Random isotopes in a harmonic sawtooth chain: the zero-point energy

Atoms of mass 1 on the infinite sawtooth chain (a base chain of A sites, with a tip B joined to both ends of each base bond) have one displacement x each. An A site (1/2 of all) has 2 tip bonds and 2 base bonds, and a B site has 2 tip bonds. A bond costs ½K(x_i − x_j)², with K = 2 (tip) and 1 (base), and each site has a tether x². Independently, with probability 1/4, each B atom has its mass multiplied by 2.
Bound the quantum ground-state energy per atom, e, with ħ = 1.

Bounds and ranges, including those in percent, are rounded outwards (lower ends down, upper ends up). Gaps and other percentages come from the printed bounds.

Let ξ = 1 or 1/2 be the factor on a B atom's inverse mass, so that ξ_k = ⟨ξᵏ⟩ = 7/8, 13/16, 25/32, 49/64. With D the force-constant matrix in mass-weighted coordinates, e = ½ tr √D per atom. This is 1.2822407 to 1.2822408 if every ξ = 1, and 1.1089649 to 1.1089650 if every ξ = 1/2. It is jointly concave in the ξ's and, as a trace norm, jointly convex in their square roots. By Jensen's inequality, the uniform crystal with ξ = 7/8 gives e ≤ 1.243876, and that with ξ = 0.8589 ≤ ⟨√ξ⟩² gives e ≥ 1.238746. With Φ the force constants, D has the spectrum of D′ = √Φ M⁻¹ √Φ, which is linear in the ξ's. Raising one ξ lowers D′^(−1/2), and with it the slope of e in any other, so e is also concave in the probability. Two pure domains thus give e ≥ 3/4 × 1.2822407 + 1/4 × 1.1089649 ≥ 1.238921.

At most μ₀ = 1 mode per atom can have ω > 0. The moments μ_k = tr Dᵏ per atom are sums over closed walks on the atoms. Staying has the weight 8/m on A and 6/m on B, and stepping along a bond −K/m. Using one B atom j times brings a factor ξ_j:
μ₁ = 4 + 3ξ₁ = 53/8
μ₂ = 33 + 8ξ₁ + 18ξ₂ = 437/8
μ₃ = 280 + 84ξ₁ + 72ξ₂ + 108ξ₃ = 3971/8
μ₄ = 2435 + 800ξ₁ + 736ξ₂ + 32ξ₁² + 576ξ₃ + 648ξ₄ = 37629/8

Now 2e sums ω over the modes, and μ_k sums ω²ᵏ. By Hölder's inequality, e ≤ ½√(μ₀μ₁) ≤ 1.2870 and e ≥ ½√(μ₁³/μ₂) ≥ 1.1535. Polynomials that are nonnegative for ω ≥ 0 and have no odd power beyond ω, summed over the modes, do better:
(ω − 2)²(ω − 3)²(ω² + 10ω + 31) = ω⁶ − 32ω⁴ + 583ω² − 1500ω + 1116 ≥ 0, so 3000e ≤ 1116μ₀ + 583μ₁ − 32μ₂ + μ₃, or e ≤ 1.2423.
ω(ω − 2)²(ω − 3)²(31ω³ + 310ω² + 1111ω + 1500) = 31ω⁸ − 842ω⁶ + 8623ω⁴ − 50004ω² + 54000ω ≥ 0, so 108000e ≥ 50004μ₁ − 8623μ₂ + 842μ₃ − 31μ₄, or e ≥ 1.2257.

Such polynomials with n double roots need the moments up to μ_2n, and the best roots are Gauss nodes. The moments are exact, from an expansion in the fluctuations of ξ with the listed number of terms.
n | μ_2n/μ_(2n−1) | terms | e ≥ | e ≤ | gap/upper bound | seconds from n − 1 to n
2 | 9.48 | 91 | 1.2287 | 1.2412 | 1.0% | 0.001
3 | 9.76 | 217 | 1.23710 | 1.23913 | 0.16% | 0.002
4 | 9.85 | 464 | 1.23861 | 1.23896 | 0.028% | 0.002
5 | 9.89 | 928 | 1.238886 | 1.238932 | 0.0037% | 0.003
6 | 9.91 | 1793 | 1.238919 | 1.238929 | 0.00081% | 0.004
The moments haven't caught up with the lower bound from uniform crystals, and 1.238921 ≤ e ≤ 1.238929.

The random mixture lies at most 0.00059% above two pure domains. At other probabilities, with n = 15:
probability | μ₁ | μ₂ | e ≥ | e ≤ | excess over domains
0.1 | 6.85 | 57.25 | 1.264916 | 1.264917 | 0.0002% to 0.0004%
0.5 | 6.25 | 50.25 | 1.195611 | 1.195612 | 0.0006% to 0.0008%
0.75 | 5.875 | 45.875 | 1.152290 | 1.152291 | 0.0005% to 0.0007%
0.9 | 5.65 | 43.25 | 1.126295 | 1.126296 | 0.0002% to 0.0004%